Quantum free energy of a tilted double well at T = 1/2

With ħ and Boltzmann's constant 1, H = p²/2 + V on the whole line, and V = x⁴ − 2x² + (1/2)x. Bound F = −T ln Z, where Z = tr e^(−H/T).

Bounds are rounded outwards (lower ones down, upper ones up), and the gaps between them come from the printed numbers, unless stated otherwise.

Take a Gaussian state centred at −2/3 with variances 1/4 in x and 11/10 in p. By Wick, ⟨x⁴⟩ = 1363/1296 and ⟨x²⟩ = 25/36, so ⟨H⟩ = 11/20 + 1363/1296 − 25/18 − 1/3 = −781/6480. The variances' product is (n + ½)² = 11/40, and that Bose occupation n gives the entropy S = (n + 1)ln(n + 1) − n ln n ≈ 0.1153. Any state has ⟨H⟩ − TS ≥ F (Gibbs–Bogoliubov), so F ≤ −0.1781.

Oscillator states |n⟩ of frequency 2 about −2/3 have ⟨H⟩ = (3/8)n² + (41/24)n − 221/1296, whose lowest values are −0.171, 1.913, 4.746, 8.329, 12.663. By Peierls's inequality their Boltzmann factors sum to at most Z, so all those with n ≤ 39 together give F ≤ −0.1782.

From below, V = (2/5)x² + (1/2)x − 36/25 + P with P = (x² − 6/5)² ≥ 0. Dropping P lowers every level, and leaves a harmonic well with floor −1277/800 at −5/8 and ω² = 4/5. The floor plus T ln(2 sinh(ω/2T)), about −1.5963 + 0.3558, gives F ≥ −1.2405.

Golden–Thompson, tr e^(A+B) ≤ tr e^A e^B, puts F above its classical value: Z ≤ √(T/2π) ∫e^(−V/T). The first factor is 0.282095, and interval arithmetic puts the integral at most 15.311, so F ≥ −0.7316. Keeping ω²(x + 1/2)²/2 with the kinetic energy, for ω = 1, Mehler's kernel gives Z ≤ √(ω/(2π sinh(ω/T))) ∫exp((κ(x + 1/2)² − V)/T) with κ = ω²/2 − Tω tanh(ω/2T) ≈ 0.1192. The first factor is 0.20948, and with κ unrounded the integral is at most 17.487, so F ≥ −0.6492.

Jensen's inequality for paths about their centroid (Feynman–Hibbs) smears V with variance 1/(12T) = 1/6 into x⁴ − x² + (1/2)x − 1/4. The same formula then bounds Z from below, with an integral of at least 6.01414, so F ≤ −0.2643. Binding paths to their centroid with frequency ω = 9/4 (Feynman–Kleinert) cuts the variance to v = (T/ω²)(u coth u − 1) ≈ 0.12845, where u = ω/2T, and adds T ln(sinh u/u) − ω²v/2 ≈ 0.0422. The potential is then about x⁴ − 1.229x² + 0.5x − 0.1652. Unrounded, it gives an integral of at least 6.5439, so F ≤ −0.3065.

Another split, picked for its gap in a larger basis, is V = 3x² + (1/2)x − 25/4 + P with P = (x² − 5/2)². Now keep P, and let Π project on the harmonic well's lowest states. The levels of ΠHΠ bound F from above. Replacing P by the smaller PΠ(ΠPΠ)⁻¹ΠP (Bazley–Fox) bounds it from below, and changes only finitely many harmonic levels, so the rest sum exactly. Gaps are relative to the estimated mean energy above V's minimum, Δ ≈ 1.35.
states | F ≥ | F ≤ | gap/Δ | time
2 | −1.008 | 0.149 | 86% | <0.01 s
4 | −0.356 | −0.324 | 2.4% | <0.01 s
6 | −0.351 | −0.340 | 0.81% | <0.01 s
8 | −0.34875 | −0.34814 | 0.045% | <0.01 s
12 | −0.348629 | −0.348598 | 0.0023% | <0.01 s
16 | −0.3486217 | −0.3486203 | 0.00010% | <0.01 s
24 | −0.3486215 | −0.3486214 | 7.4×10⁻⁶% | <0.01 s
With 8 states the first levels lie in [−0.2885, −0.2879], [0.7528, 0.7538], [2.53, 2.55], [4.66, 4.68], [7.04, 7.37]. With the first split, 12 states would leave an unrounded gap of 0.84% of Δ.

These are the bounds on F over a range of temperatures, with each simple method's parameters chosen anew.
T | harmonic: F ≥ | classical: F ≥ | Mehler: F ≥ | 24 states | Gaussian: F ≤ | Peierls: F ≤ | Hibbs: F ≤ | Kleinert: F ≤
2 | −2.922 | −1.765 | −1.719 | [−1.630, −1.629] | −1.264 | −1.387 | −1.623 | −1.625
1 | −1.647 | −0.863 | −0.807 | [−0.640, −0.639] | −0.371 | −0.423 | −0.616 | −0.625
1/2 | −1.241 | −0.732 | −0.650 | [−0.349, −0.348] | −0.178 | −0.178 | −0.264 | −0.306
1/4 | −1.151 | −0.904 | −0.762 | [−0.293, −0.292] | −0.170 | −0.170 | −0.073 | −0.206
1/8 | −1.141 | −1.117 | −0.899 | [−0.289, −0.288] | −0.170 | −0.171 | 0.321 | −0.178